The magnetization curve of the spin-1 Ising–Heisenberg bond-alternating chain with single-ion anisotropy

Each cell n ∈ ℤ has spins aₙ and bₙ of length 1 (ħ = 1), and

H = H₀ − h Sᶻ_total, with H₀ = Σₙ [aₙ·bₙ + 2 bᶻₙaᶻₙ₊₁ + (aᶻₙ)² + (bᶻₙ)²].

Bound M, the ground state's Sᶻ per cell, for h ≥ 0.

Bounds on energies, M and h are rounded outwards (lower ones down, upper ones up). Widths come from the printed bounds.

Let e(h) be the ground-state energy per cell. At h = 3.6, the translates of

K = 0.2 a₁·b₁ + 0.8 a₂·b₂ + 1.2 bᶻ₁aᶻ₂ + 0.8 bᶻ₂aᶻ₃ + 0.2 (aᶻ₁)² + 0.3 (aᶻ₂)² + 0.5 (aᶻ₃)² + 0.7 (bᶻ₁)² + 0.3 (bᶻ₂)² − 0.5 aᶻ₁ − 2.2 aᶻ₂ − 0.9 aᶻ₃ − 1.6 bᶻ₁ − 2 bᶻ₂

add up to H. The lowest sectors of K begin at −2.788 for total Sᶻ = 1 (45 states), −(23 + √77)/10 ≈ −3.1775 for 2 (30), −(23 + √77)/10 ≈ −3.1775 for 3 (15) and −3.006 for 4 (5). So e(3.6) ≥ −3.178.

Below, L ≤ e comes in the same way from clusters of up to seven spins, with optimized weights. These are separate certificates, which are not printed, and L(3.6) = −3.1679 improves on the bound from K. A matrix-product state with ⟨H₀⟩ ≤ ε and magnetization m (both rounded safely) gives e ≤ U = ε − hm, rounded up. Reversing all spins shows that M ≥ 0 for h > 0. A ground state at h is a trial state at h′, so (h′ − h)M ≤ U(h) − L(h′), and the best h′ on each side gives the last column. A cluster certificate proves M = 2 for h > 5.001.

h | ε | m | U | L | proved M
0 | −1.3483 | 0 | −1.3483 | −1.359 | within ±0.014
0.4 | −1.3483 | 0 | −1.3483 | −1.359 | 0 to 0.027
0.8 | −1.3483 | 0 | −1.3483 | −1.359 | 0 to 0.062
1.2 | −1.3483 | 0 | −1.3483 | −1.373 | 0 to 0.25
1.6 | −0.8767 | 0.3333 | −1.4099 | −1.445 | 0.09 to 0.60
2 | −0.2962 | 0.6666 | −1.6294 | −1.649 | 0.46 to 0.85
2.4 | 0.4365 | 1 | −1.9635 | −1.9682 | 0.78 to 1.01
2.8 | 0.4365 | 1 | −2.3635 | −2.3679 | 0.988 to 1.006
3.2 | 0.4365 | 1 | −2.7635 | −2.7679 | 0.994 to 1.011
3.6 | 0.4365 | 1 | −3.1635 | −3.1679 | 0.996 to 1.089
4 | 1.2295 | 1.2034 | −3.5841 | −3.599 | 1.04 to 1.31
4.4 | 1.7636 | 1.3333 | −4.1029 | −4.1081 | 1.25 to 1.50
4.8 | 2.50001 | 1.5 | −4.69999 | −4.70001 | 1.47 to 1.76
5.2 | 5 | 2 | −5.4 | −5.4 | 2

The trial energy −1.3483 exceeds L(1.2) by at most 0.0247, so M ≤ 0.0247/(1.2 − h) below 1.2. For 0 < h ≤ 0.9, this keeps M within 0 to 0.083. The trial state at h = 0 has, averaged over n, ⟨aₙ·bₙ⟩ = −1.585, ⟨bᶻₙaᶻₙ₊₁⟩ = −0.737, ⟨(aᶻₙ)²⟩ = 0.856 and ⟨(bᶻₙ)²⟩ = 0.856.

The trial energy 0.4365 − h exceeds L(2.4) by at most 0.0047 and L(3.6) by at most 0.0044, so 1 − 0.0047/(h − 2.4) ≤ M ≤ 1 + 0.0044/(3.6 − h) in between. For 2.7 ≤ h ≤ 3.3, this keeps M within 0.984 to 1.015, where 1 is 1/2 of saturation. The trial state at h = 2.4 has, averaged over n, ⟨aᶻₙ⟩ = 0.500, ⟨bᶻₙ⟩ = 0.500, ⟨aₙ·bₙ⟩ = −0.934, ⟨bᶻₙaᶻₙ₊₁⟩ = 0.185, ⟨(aᶻₙ)²⟩ = 0.500 and ⟨(bᶻₙ)²⟩ = 0.500.

At h = 3.2, the rows 2.4 and 3.6 give (−1.9682 + 2.7635)/0.8 ≤ M ≤ (−2.7635 + 3.1679)/0.4. That interval depends on the cluster (a run of sites in the order a₁, b₁, a₂, …) as follows.

best of up to three clusters of each length, by the sum of both L | L(2.4) | L(3.6) | M(3.2) | width, as a part of saturation | time
a₁b₁a₂ | −2.083 | −3.219 | 0.85 to 1.14 | 15% | 0.04 s
a₁…b₂ | −2.019 | −3.219 | 0.93 to 1.14 | 11% | 0.1 s
a₁…a₃ | −1.981 | −3.178 | 0.978 to 1.037 | 3.0% | 0.2 s
a₁…b₃ | −1.978 | −3.178 | 0.981 to 1.037 | 2.8% | 0.6 s
first table (up to 7 spins) | −1.9682 | −3.1679 | 0.994 to 1.011 | 0.85% | 2 s

The rounded table can't prove an exactly flat plateau, but it limits how wide one can be. A state of magnetization M has ⟨H₀⟩ ≥ L + hM for every row of the first table. To be a ground state it must lie at or below every trial energy, which is possible only between the fields listed here for chosen values of M.

M | ⟨H₀⟩ ≥ | lowest h | highest h
0 | −1.359 | 0 | (−0.8767 + 1.359)/0.3333 ≤ 1.45
1 | 0.4321 | (0.4321 + 0.2962)/(1 − 0.6666) ≥ 2.18 | (1.2295 − 0.4321)/(1.2034 − 1) ≤ 3.93